Two-mode Rabi model with a Kerr term: which of two sectors lies lower

A doublet (σz = ±1, σ₊ = σ₋† = |↑⟩⟨↓|) couples to untruncated oscillators a and b. In units of a's quantum,
H = a†a + 1.5b†b + 0.25σz + 0.5a†²a² + 0.3(ab + a†b†)(σ₊ + σ₋).
E₁ is the lowest energy among the states that H connects to |0,0,↓⟩ (no quanta in a, none in b), and E₂ the same for |0,0,↑⟩. Enclose E₂ − E₁.

Bounds are rounded outwards (lower ones down, upper ones up), and pivots are rounded down. Gaps come from the printed numbers.

First sector. abσ₊ annihilates |0,0,↓⟩, and a†b†σ₊ and a†b†σ₋ alternately generate |0,0,↓⟩, |1,1,↑⟩, |2,2,↓⟩, |3,3,↑⟩, |4,4,↓⟩, …. In this chain d(n) = ⟨n|H|n⟩ and β(n) = ⟨n−1|H|n⟩², counting sites from 0.
|2j,2j,↓⟩: d(2j) = 2j + 1.5(2j) − 0.25 + 0.5(2j)(2j−1) = 2j² + 4j − 0.25, β(2j) = 0.09(2j)².
|2j+1,2j+1,↑⟩: d(2j+1) = (2j+1) + 1.5(2j+1) + 0.25 + 0.5(2j+1)(2j) = 2j² + 6j + 2.75, β(2j+1) = 0.09(2j+1)².
Thus d = −0.25, 2.75, 5.75, 10.75, 15.75, 22.75, 29.75, 38.75, … and β = 0, 0.09, 0.36, 0.81, 1.44, 2.25, 3.24, 4.41, ….

Second sector. abσ₋ annihilates |0,0,↑⟩, and a†b†σ₋ and a†b†σ₊ alternately generate |0,0,↑⟩, |1,1,↓⟩, |2,2,↑⟩, |3,3,↓⟩, |4,4,↑⟩, ….
|2j,2j,↑⟩: d(2j) = 2j + 1.5(2j) + 0.25 + 0.5(2j)(2j−1) = 2j² + 4j + 0.25, β(2j) = 0.09(2j)².
|2j+1,2j+1,↓⟩: d(2j+1) = (2j+1) + 1.5(2j+1) − 0.25 + 0.5(2j+1)(2j) = 2j² + 6j + 2.25, β(2j+1) = 0.09(2j+1)².
Thus d = 0.25, 2.25, 6.25, 10.25, 16.25, 22.25, 30.25, 38.25, … and β = 0, 0.09, 0.36, 0.81, 1.44, 2.25, 3.24, 4.41, ….

In the first sector, ψ = (10, −1) has Σψ² = 101 and Σdψ² = −25 + 2.75 = −22.25, and the links subtract 2(10√0.09) ≥ 6, so ⟨H⟩ ≤ (−22.25 − 6)/101 ≤ −0.279. For any weight q > 0, a link can lower the energy by at most qψ(n)² + (β/q)ψ(n−1)², by a completed square. So H ≥ diag R, with R(n) = d(n) − q(n) − β(n+1)/q(n+1) and q(0) = 0. In the second sector, q(2j) = 2.5(2j) and q(2j+1) = 2.5(2j+1) give
R(2j) = 2j² + 4j + 0.25 − 2.5(2j) − 0.036(2j+1) = 2j² − 1.072j + 0.214,
R(2j+1) = 2j² + 6j + 2.25 − 2.5(2j+1) − 0.036(2j+2) = 2j² + 0.928j − 0.322.
Beyond site 3, R(n) ≥ R(4) = 6.07 ≥ x = 0.203, so there the pivots of H − x, eliminated inwards by p(n) = d(n) − x − β(n+1)/p(n+1), are at least q(n). From q(4) = 10, rounding down:
p(3): 10.047 − 1.44/10 → 9.903
p(2): 6.047 − 0.81/9.903 → 5.965
p(1): 2.047 − 0.36/5.965 → 1.986
p(0): 0.047 − 0.09/1.986 → 0.001
All are positive, so E₂ ≥ 0.203 > −0.279 ≥ E₁.

Conversely, for E₂, ψ = (20, −3) has Σψ² = 409 and Σdψ² = 100 + 20.25 = 120.25, and the links subtract 2(60√0.09) ≥ 36, so ⟨H⟩ ≤ (120.25 − 36)/409 ≤ 0.206. For E₁, q(2j) = 2.5(2j) and q(2j+1) = 2.5(2j+1) give
R(2j) = 2j² + 4j − 0.25 − 2.5(2j) − 0.036(2j+1) = 2j² − 1.072j − 0.286,
R(2j+1) = 2j² + 6j + 2.75 − 2.5(2j+1) − 0.036(2j+2) = 2j² + 0.928j + 0.178.
Beyond site 3, R(n) ≥ R(4) = 5.57 ≥ x = −0.282, and from q(4) = 10:
p(3): 11.032 − 1.44/10 → 10.888
p(2): 6.032 − 0.81/10.888 → 5.957
p(1): 3.032 − 0.36/5.957 → 2.971
p(0): 0.032 − 0.09/2.971 → 0.001
Hence 0.482 ≤ E₂ − E₁ ≤ 0.206 + 0.282 = 0.488.

With more digits, and the two gaps' sum relative to the splitting of about 0.485:
last site kept | E₁ | E₂ | both gaps/splitting | decided | time
1 | [−0.28043, −0.27970] | [0.2043, 0.2060] | 0.0050 | yes | 5 ms
2 | [−0.280308, −0.280296] | [0.204653, 0.204678] | 7.6e-5 | yes | 7 ms
3 | [−0.280304457, −0.280304357] | [0.20465935, 0.20465962] | 7.6e-7 | yes | 7 ms
So 0.48496370 ≤ E₂ − E₁ ≤ 0.48496408 from the last row, against 0.5 without the coupling. The last row's upper states have ⟨a†a⟩ ≈ 0.0103, ⟨b†b⟩ ≈ 0.0103 and ⟨σz⟩ ≈ −0.980, against ⟨a†a⟩ ≈ 0.0228, ⟨b†b⟩ ≈ 0.0228 and ⟨σz⟩ ≈ 0.955 (uncertified).

With the couplings scaled by λ:
λ | E₂ − E₁
0.25 | [0.499, 0.500]
0.5 | [0.496, 0.497]
0.75 | [0.491, 0.492]
1 | [0.484, 0.485]
1.25 | [0.476, 0.477]
1.5 | [0.466, 0.467]
2 | [0.439, 0.440]